Error bounds on the dipole moment μ_z of sorbic acid

Sorbic acid, C₆H₈O₂, has the SMILES C/C=C/C=C/C(=O)O, whose order numbers its heavy atoms. Its heavy atoms are held planar, with these (x, y, z) in Å and their images under x → −x: C1 (0, 0.01, 3.30), C2 (0, 0.51, 1.89), C3 (0, −0.27, 0.79), C4 (0, 0.26, −0.56), C5 (0, −0.50, −1.68), C6 (0, 0.13, −3.01), O7 (0, 1.32, −3.25), O8 (0, −0.80, −4.00), H on C1 (0, −1.09, 3.34), H on C1 (0.88, 0.37, 3.85), H on O8 (0, −0.30, −4.84). The other hydrogens lie on the outer bisectors, with C–H = 1.09 Å. π means odd in x. Ĥ is the Coulomb Hamiltonian of 8 of its 10 valence π electrons (52 electrons in all are frozen) in 8 orbitals: π₂² π₃² π₄² π₅² of Hartree–Fock (RHF) in 6-31G, and the 4 virtual π combinations closest to the STO-3G space. Its rounded integrals define a finite-basis problem, not the continuum one. Energies are in mEh, with totals counted from E(RHF) = −381.416 Eh. The Fock levels are π₂ −583 (49% on C1), π₃ −482 (45% on O8), π₄ −446, π₅ −327 (32% on C5), π₆ 136 (27% on C4), π₇ 276 (31% on C6), π₈ 383 (29% on C4) and π₉ 659 (49% on H). Percentages are uncertified weights of orbitals on atoms (all H together) and, below, of vectors in excitations i → a of the RHF determinant (only the largest are listed).

ψ is the lowest of 1764 ¹A′ states (in Cs), and A is the dipole moment μ_z, Σqz over all charges q, about the centre of nuclear charge (in D). Operators are projected on these states. Enclose ⟨A⟩ in ψ from the means E, a and standard deviations σ, Δ of Ĥ, A in trial states φ: configuration interaction with at most a given number of unpaired electrons, the seniority. A sharp floor under the second level may be used. Bounds are rounded outwards. Widths are taken from the printed bounds; other table entries, intermediate steps and diagnostics use unrounded values.

As an exception, ratios quoted in the text come from the printed numbers. Bounds on sin θ are rounded up, and the worst-case cos θ down.

The one-electron matrix of A has the rounded eigenvalues −22.5, −19.3, −12.8, −7.6, −0.9, 4.6, 11.3, 13.4, and the frozen electrons add 31.4. Filling the unrounded ones from either end with 4 pairs gives A₋ = −94 ≤ A ≤ A₊ = 89. Shell by shell, RHF gives 31.421 (frozen electrons) − 2×19.735 (π₂) + 2×11.338 (π₃) − 2×2.014 (π₄) − 2×3.832 (π₅) ≈ 2.93. The determinant's Δ² = 2×5.18² (π₅ → π₆) + 2×1.17² (π₂ → π₉) + 2×0.918² (π₅ → π₇) + 2×0.827² (π₄ → π₇) + 2×0.673² (π₃ → π₇) + 2×0.652² (π₅ → π₉) + … ≈ 7.99², and its σ² = 251² is 17% π₂² → π₉², 6.8% π₄ π₅ → π₆ π₈ and 5.6% π₅² → π₆². The second ¹A′ level (24% π₄ → π₆), rounded down, is β = 234. A verified Cholesky factorization of Ĥ − β plus a rank-one term proves that only ψ lies below it (this step needs the whole matrix, and is not timed below).

Write ψ = φ cos θ + χ sin θ, with χ ⊥ φ. Any admixture of levels above β adds to the spread of φ's energy, so (Temple, Eckart) tan θ ≤ σ/(β − E), which for seniority 0 is 217.3/(234 + 23.0): at worst, sin θ = 0.6457 and cos θ = 0.7635. If B ⪰ 0 has mean b in φ, Cauchy–Schwarz gives ⟨B⟩ ≥ ⟨ψ|B|φ⟩²/b ≥ (b cos θ − Δ sin θ)²/b for a positive bracket (Weinhold). Here a = 3.0 and Δ = 7.929. For B = A + 94 the bracket is 97.0×0.7635 − 7.929×0.6457 = 68.9, so ⟨A⟩ ≥ −94 + 68.9²/97.0 ≈ −50. For B = 89 − A the bracket is 86.0×0.7635 − 7.929×0.6457 = 60.5, so ⟨A⟩ ≤ 89 − 60.5²/86.0 ≈ 47.

The same steps for each trial state, with the milliseconds taken to find it, give:
φ | dimension | ms | E | σ | a | Δ | sin θ ≤ | lower | upper
RHF | 1 | <0.1 | 0.0 | 251 | 2.9 | 7.99 | 0.733 | −57 | 57
seniority 0 | 70 | 0.3 | −23.0 | 217 | 3.0 | 7.93 | 0.646 | −45 | 47
seniority 2 | 630 | 24 | −39.1 | 181 | 2.5 | 7.56 | 0.552 | −34 | 36
seniority 4 | 1470 | 310 | −73.0 | 18.6 | 2.0 | 6.72 | 0.0605 | 0.8 | 3.2
seniority 6 | 1750 | 490 | −73.1 | 3.33 | 1.99 | 6.71 | 0.0109 | 1.82 | 2.15

The RHF value, 2.934, is first excluded by seniority 6, and that proves that correlation in this space lowers ⟨A⟩ by 0.78 to 1.12 D. ⟨A⟩ is positive, as seniority 4 is the first to prove. The width at seniority 6 is 35% of 0.948, the distance from RHF's 2.934 to the uncertified true 1.986.

Diagonalization (uncertified) gives E₀ = −73.13 and ⟨A⟩ = 1.986, and locates the slack. For some of the trial states, the table compares the bound on sin θ that an exact E₀ would allow with the true value, and then shows what the error χ is made of and how much it changes ⟨A⟩:
φ | E − E₀ | Eckart's √((E − E₀)/(β − E₀)) | true sin θ | χ | unsigned cosine of χ and (A − a)φ | linear term, sin 2θ ⟨χ, Aφ⟩ | ⟨A⟩ − a
seniority 0 | 50 | 0.41 | 0.25 | 91% doubles | 0.24 | −0.91 | −1.0
seniority 2 | 34 | 0.34 | 0.20 | 92% doubles | 0.16 | −0.47 | −0.50
seniority 4 | 0.18 | 0.025 | 0.011 | 61% triples | 0.14 | −0.019 | −0.019
seniority 6 | 0.0051 | 0.0041 | 0.0016 | 99% quadruples | 0.0052 | −0.00011 | −0.00012

At seniority 2, the bound on sin θ is 2.8 times the truth: it allows for an error only 307 above E₀, while the root-mean-square excitation is 924. For seniority 2, (A − a)φ is 86% singles and χ mainly doubles, and taking the two as parallel overstates the linear term 6.2-fold.

With seniority 6's sin θ ≤ 0.0109, other observables are bounded too:
observable | range | RHF | a | Δ | lower | upper
number of promoted electrons, the total occupation of the orbitals that RHF leaves empty | [0, 8] | 0 | 0.191 | 0.602 | 0.178 | 0.205
electron repulsion, Σ1/r_ij over pairs of the 8 active electrons (in Eh) | [5.15, 9.21] | 5.52 | 5.395 | 0.268 | 5.388 | 5.401

Varying C2–C3 (moving its two sides rigidly), with new orbitals, seniority 6 gives:
C2–C3 | β − E | σ | sin θ ≤ | range | a | Δ | lower | upper
1.20 Å | 328 | 4.63 | 0.0142 | [−92, 87] | 1.85 | 6.48 | 1.65 | 2.06
1.35 Å | 307 | 3.33 | 0.0109 | [−94, 89] | 1.99 | 6.71 | 1.82 | 2.15
1.50 Å | 262 | 2.94 | 0.0113 | [−95, 90] | 2.08 | 6.89 | 1.91 | 2.25
1.60 Å | 238 | 2.92 | 0.0123 | [−97, 91] | 2.10 | 6.98 | 1.91 | 2.29